Ground-state energy of soft matter on a line with the dome-shaped repulsion max(0, 1 − (r/2.7)²)²

Identical classical particles lie on a line at mean density 1, with the pair energy v(r) = max(0, 1 − (r/2.7)²)². They may coincide. Bound e₀, the infimum of the energy per particle e over all periodic configurations, with any cell and any number of particles in it.

Bounds are rounded outwards (lower ones down, upper ones up) after allowing for numerical error, which can move even a round value. Unless stated otherwise, gaps come from the printed bounds, and shares of the gap are rounded so that they add up.

Poisson summation gives, for any smooth and rapidly falling radial h,
e = [ĥ(0) − h(0)]/2 + ½ Σ n (v − h)(r) + ½ Σ m ĥ(k),
where n is the mean number of partners at distance r, m ≥ 0 is the Bragg intensity at |k| > 0 (1 for each reciprocal vector of a lattice), and transforms use exp(−2πik·x). The first term is Cohn and Kumar's bound if h ≤ v and ĥ ≥ 0. Numerically v̂(0) = 2.880, and v̂ dips to −0.12 at k = 0.41, so h = v isn't allowed. The evenly spaced crystal has its first Bragg shell at 1.000, and putting that at the dip would take (1.000/0.41) = 2.4 particles per site.

The best trial crystal from a wider scan, and four of its rivals, with each pair on a site costing v(0) = 1. Both v and e use the unrounded r, and e covers all shells, with the tail bounded.
crystal | per site | first three r (n) on other sites | v(r) | e, at most
evenly spaced | 2 | 2 (4), 4 (4), 6 (4) | 0.204, 0, 0 | 0.9074
evenly spaced | 1 | 1 (2), 2 (2), 3 (2) | 0.744, 0.204, 0 | 0.949
evenly spaced | 3 | 3 (6), 6 (6), 9 (6) | 0, 0, 0 | 1.001
evenly spaced | 4 | 4 (8), 8 (8), 12 (8) | 0, 0, 0 | 1.501
evenly spaced | 5 | 5 (10), 10 (10), 15 (10) | 0, 0, 0 | 2.01
Thick alternating slabs of two crystals do better: evenly spaced with 3 per site (volume 0.85 per particle, e ≤ 1.035009) and evenly spaced with 2 per site (volume 1.17 per particle, e ≤ 0.623892). The lever rule gives them 17/32 and 15/32 of the particles, so e₀ ≤ 0.8423.

A certificate of degree 3. With x = 0.15πr² and y = πk²/0.15, the transform takes x, x², x³ times e⁻ˣ to 0.5 − y, 0.75 − 3y + y², 1.875 − 11.25y + 7.5y² − y³ times 0.15^(−1/2) e⁻ʸ. So
h = (0.999 + 0.103x + 0.177x² − 0.0964x³) e⁻ˣ has
ĥ = 0.15^(−1/2) (1.0025 + 0.4505y − 0.546y² + 0.0964y³) e⁻ʸ.
Interval arithmetic proves h ≤ v and ĥ ≥ 0. It's nearly tight at r = 0 (v = 1.000, h = 0.9990), r = 2.48 (v = 0.02444, h = 0.02411) and k = 0.41 (ĥ = 0.0021). With ĥ(0) = 2.5884 it gives e₀ ≥ 0.794.

Higher degrees, verified in the same way, with the best of five widths. Gaps are relative to the correlation energy, 0.5977, by which the upper bound undercuts the 1.44 of uncorrelated particles. The shells (uncertified) are the first with a weight over 0.001 in the relaxed optimum, the cheapest n, m ≥ 0 that obey Poisson's formula to that degree. No configuration need have them.
degree | x/πr² | r (n) | k (m) | lower bound | gap | seconds (for that width)
3 | 0.15 | 0 (1.47), 2.479 (5) | 0.406 (2.03) | 0.7976 | 7.5% | 0.03
7 | 0.15 | 0 (1.48), 2.482 (4.96), 4.963 (4.97) | 0.403 (2), 0.806 (2) | 0.8006 | 7.0% | 0.05
15 | 0.3 | 0 (1.48), 2.482 (4.96), 4.963 (4.96) | 0.403 (2), 0.806 (2) | 0.8006 | 7.0% | 0.1
Degrees 27 and 41 gave no better verified bound. So 0.8006 ≤ e₀ ≤ 0.8423.

The gap, from unrounded values, shell by shell in the best trial state (within a slab, m is multiplied by its density):
crystal, per site | shell | n or m | share of gap
evenly spaced, 3 | r = 0 | 2 | under 0.1%
evenly spaced, 3 | r = 2.55 | 6 | 0.7%
evenly spaced, 3 | k = 0.392 | 2.35 | 2.6%
evenly spaced, 3 | k = 0.784 | 2.35 | 2.7%
evenly spaced, 2 | r = 0 | 1 | under 0.1%
evenly spaced, 2 | r = 2.34 | 4 | 0.1%
evenly spaced, 2 | k = 0.427 | 1.71 | 7.1%
evenly spaced, 2 | k = 0.855 | 1.71 | 5.9%
The density difference between the slabs, which is intensity near k = 0, supplies 80.0%. Farther shells supply 0.9%.

The last h also proves e₀ ≥ 1.3006ρ − 0.5 at every density ρ. If no two particles are closer than r₀, h ≤ v is only needed beyond it, and degree 41 gives e ≥ 0.8221 for r₀ = 0.2, e ≥ 0.8417 for r₀ = 0.3 and e ≥ 0.8785 for r₀ = 0.5. So no configuration that keeps all particles 0.5 apart can reach e₀.

The relaxed optimum ignores that particles are indivisible. Its shells, unrounded, give the count X in a random interval of length 2.5 the variance 0.045, but an integer with that mean has at least 0.25. Averaging (X − 2)(X − 3) ≥ 0 gives Yamada's condition Σ n γ(r) ≥ 4, where γ is the overlap of two such windows, which ends at r = 2.5. So h + λγ ≤ v adds 2λ to the bound. With λ ≈ 0.13 and a new h of degree 15, 0.8068 ≤ e₀ ≤ 0.8423, which closes 15% of the gap. The first shells move to r (n) = 0 (1.4), 2.388 (4.38), 2.597 (0.45), 4.814 (4.82).